Bounds along a uniform stretch of Li₂He⁶⁺ (line)

Two electrons move in the continuum around fixed nuclei: Li(1), He and Li(2) lie on a line in that order, with spacing R. In atomic units Ĥ = h₁ + h₂ + 1/r₁₂ + 16.5/R, with h = −∇²/2 − 3/r_Li(1) − 2/r_He − 3/r_Li(2), and the last term of Ĥ is the Coulomb energy among the centres. The point group is D∞h, of whose rotations about the z axis only multiples of 45° are used to sort the states. Enclose the lowest singlet and triplet at R = 0.6, 1 and 1.5, and the two-electron levels between those sizes.

Bounds are rounded outwards (lower ones down, upper ones up), with a²L rounded down and the tangents' coefficients up. Gaps come from the printed numbers.

Certified lower bounds on the lowest few levels of h are:

R | 1σg | 1σu | 2σg | 1πu
0.6 | −11.773 | −9.313 | −5.345 | −5.567
1 | −8.656 | −7.943 | −5.990 | −4.470
1.5 | −6.970 | −6.863 | −5.621 | −3.618

The electrons' repulsion is positive, so filling those levels gives a lower bound, called bare. Bazley's bound restores part of the repulsion, by the Cauchy–Schwarz inequality 1/r₁₂ ≥ (Q r₁₂ Q)⁻¹ on a set Q of orbital pairs. Correlated Gaussians give the upper bound. If that lies below Bazley's bound ρ on the next level of the same symmetry (or a later one, if several are treated together), their residual, weighted by the inverse kinetic energy, gives a third lower bound (Temple and Lehmann). The lowest singlet has no node and so is totally symmetric, while for other spins the lower bounds are taken over every symmetry and Gaussians are tried in the likeliest. The leading configurations' weights are uncertified. These first tables omit the Coulomb energy among the centres, and give in brackets the gap to the upper bound as a share of the trial function's mean electron repulsion W.

R | lowest singlet found | W | bare | Bazley | ρ | best enclosure
0.6 | ¹Σg⁺ (1σg)² 98% | 1.548 | −23.546 | −21.967 (5.0%) | −17.273 | [−21.88954331, −21.88953520] (0.00052%)
1 | ¹Σg⁺ (1σg)² 90%, (1σu)² 8% | 0.871 | −17.312 | −16.313 (4.0%) | −14.77 | [−16.2779991, −16.2779658] (0.0038%)
1.5 | ¹Σg⁺ (1σg)² 59%, (1σu)² 40% | 0.378 | −13.940 | −13.471 (1.2%) | −12.469 | [−13.4663453, −13.4663207] (0.0065%)

R | lowest triplet found | W | bare | Bazley | ρ | best enclosure
0.6 | ³Σu⁺ 1σg 1σu over 99% | 1.009 | −21.086 | −20.067 (1.2%) | −14.719 | [−20.05508504, −20.05507890] (0.00061%)
1 | ³Σu⁺ 1σg 1σu 99% | 0.628 | −16.599 | −15.958 (1.1%) | −13.15 | [−15.9511969, −15.9511858] (0.0018%)
1.5 | ³Σu⁺ 1σg 1σu over 99% | 0.367 | −13.833 | −13.461 (1.0%) | −11.861 | [−13.4572022, −13.4571586] (0.012%)

R | triplet − singlet with Bazley's bounds | with the best
0.6 | [1.82253520, 1.91192110] | [1.83445016, 1.83446441]
1 | [0.3199658, 0.3618142] | [0.3267689, 0.3268133]
1.5 | [0.0053207, 0.0138414] | [0.0091185, 0.0091867]

Scaling lengths by R turns R²Ĥ into a kinetic energy plus R times a fixed potential, so for the total energy R²E is concave. At each size a, adding the centres' unrounded energy gives totals L ≤ E ≤ U. Chords of a²L bound R²E from below, and the trial function, of kinetic energy T, gives the tangent a²T + a(U − T)R from above. U is raised by 0.0001, which covers the rounding of T for R ≥ a/2.

a | singlet [L, U] | T | a²L | tangent | halfway to the next size
0.6 | [5.6104, 5.6106] | 9.1662 | 2.0197 | 3.2999 − 2.1333R | E(0.8) ∈ [1.75, 2.49]
1 | [0.2220, 0.2222] | 7.3159 | 0.2220 | 7.3159 − 7.0937R | E(1.25) ∈ [−1.71, −0.99]
1.5 | [−2.4664, −2.4662] | 8.4466 | −5.5494 | 19.0049 − 16.3692R | —

a | triplet [L, U] | T | a²L | tangent | halfway to the next size
0.6 | [7.4449, 7.4451] | 11.6336 | 2.6801 | 4.1881 − 2.5131R | E(0.8) ∈ [2.52, 3.40]
1 | [0.5488, 0.5490] | 8.6801 | 0.5488 | 8.6801 − 8.1311R | E(1.25) ∈ [−1.60, −0.94]
1.5 | [−2.4573, −2.4570] | 8.5599 | −5.5290 | 19.2598 − 16.5253R | —